Consistent marginals for a spin-½ chain with XIX, YY and Z terms

Each site n ∈ ℤ has a spin ½, with Pauli matrices Xₙ, Yₙ, Zₙ, and

H = Σₙ [XₙXₙ₊₂ + 0.5 YₙYₙ₊₁ − 2 Zₙ].

Bound the ground-state energy per site, e, by requiring a cluster's density matrix to look translation invariant.

Gaps and percentages come from the printed, rounded numbers, unless stated otherwise.

On sites 1…5, sharing each term equally among its copies gives

K = (1/3) (X₁X₃ + X₂X₄ + X₃X₅) + (1/8) (Y₁Y₂ + Y₂Y₃ + Y₃Y₄ + Y₄Y₅) − (2/5) (Z₁ + Z₂ + Z₃ + Z₄ + Z₅),

whose translates add up to H. The sectors of K begin at −2.2482 for even parity of the number of steps down from all spins up and −1.806 for odd. So e ≥ −2.2482 (bounds are verified and rounded outwards). Averaged over translations, the true state has the same reduced density matrix (marginal) on sites 1…4 and on 2…5, and minimizing ⟨K⟩ under that condition raises the bound to −2.1899. To see what matters, each row below requires one more operator to have the same mean on all its copies in the cluster. Each was picked for its gain and simplicity, from up to 13 tried at that step.

operator | copies' means in the previous optimal density matrix | e ≥ | part of the full gain so far | lost if only this row is dropped (from unrounded values)
ZₙZₙ₊₁ | 0.824, 0.751, 0.751, 0.824 | −2.2229 | 43% | under 0.1%
ZₙZₙ₊₂ | 0.86, 0.97, 0.86 | −2.2000 | 83% | 25%
Zₙ | 0.916, 0.863, 0.895, 0.863, 0.916 | −2.1932 | 94% | 13%
YₙYₙ₊₁ | −0.159, −0.130, −0.130, −0.159 | −2.1913 | 98% | 1%
XₙXₙ₊₁ | 0.096, 0.079, 0.079, 0.096 | −2.1907 | 99% | 0.9%

The multipliers of these conditions add terms that cancel between translates. Rounded, they give the certificate

K′ = 0.335 X₁X₃ + 0.33 X₂X₄ + 0.335 X₃X₅ + 0.08 Y₁Y₂ + 0.17 Y₂Y₃ + 0.17 Y₃Y₄ + 0.08 Y₄Y₅ + 0.025 Z₁ − 0.525 Z₂ − Z₃ − 0.525 Z₄ + 0.025 Z₅ + 0.035 Z₁Z₂ − 0.035 Z₂Z₃ − 0.035 Z₃Z₄ + 0.035 Z₄Z₅ − 0.195 Z₁Z₃ + 0.39 Z₂Z₄ − 0.195 Z₃Z₅ + 0.03 X₁X₂ − 0.03 X₂X₃ − 0.03 X₃X₄ + 0.03 X₄X₅.

The sectors of K′ begin at −2.191 for even parity and −2.19294 for odd. So e ≥ −2.1930. The last row's −2.1907 uses the multipliers before rounding, and the full −2.1899 uses all the conditions, in separate certificates.

Matrix-product states of bond dimension χ give e ≤ −2.090 (χ = 2), −2.1625 (χ = 4) and −2.1626 (χ = 8 to 32). The best product state found has −2.0000, so the correlation energy is about 0.1626. The table's three lower bounds impose no condition, equal means for the terms of H, and equal marginals. The gap from the third to −2.1626 is given relative to the correlation energy.

cluster | states | no condition | terms of H | marginals | gap | time
1, 2, 3 | 8 | −2.383 | −2.292 | −2.292 | 80% | 0.4 s
1…4 | 16 | −2.283 | −2.277 | −2.277 | 70% | 0.02 s
1…5 | 32 | −2.2482 | −2.197 | −2.1899 | 17% | 0.03 s
1…6 | 64 | −2.229 | −2.1899 | −2.1899 | 17% | 0.07 s
1…7 | 128 | −2.217 | −2.1724 | −2.1710 | 5.2% | 0.5 s

Hence −2.1710 ≤ e ≤ −2.1626. The lower bound comes from the marginals on sites 1…7, by a separate certificate that is not printed. On sites 1…7, operators outside H close 14% of the gap left at −2.1724.

uncertified mean | optimum on 5 spins | on 7 | trial state
XₙXₙ₊₂ | −0.331 | −0.289 | −0.258
YₙYₙ₊₁ | −0.139 | −0.140 | −0.142
Zₙ | 0.895 | 0.906 | 0.917
ZₙZₙ₊₁ | 0.811 | 0.833 | 0.853
ZₙZₙ₊₂ | 0.882 | 0.890 | 0.902
XₙXₙ₊₁ | 0.074 | 0.079 | 0.084

The optimum has entropy 0.30 bits on sites 1…5 but 0.56 on 1…4, a drop that no translation-invariant state can have. On 1…7 the drop is 0.24 bits.

With coefficient g on O = Zₙ, equal marginals within sites 1…6 and freshly optimized trial states with χ ≤ 16 give:

g | e ≥ | e ≤ | product state | gap | ⟨O⟩ at the optimum | in the trial state
−0.5 | −1.129 | −1.097 | −1.062 | 91% | 0.361 | 0.269
−1 | −1.388 | −1.325 | −1.250 | 84% | 0.654 | 0.684
−2 | −2.1899 | −2.1626 | −2.0000 | 17% | 0.895 | 0.917
−3 | −3.121 | −3.107 | −3.000 | 13% | 0.955 | 0.963
−4 | −4.0877 | −4.0799 | −4.0000 | 9.8% | 0.976 | 0.980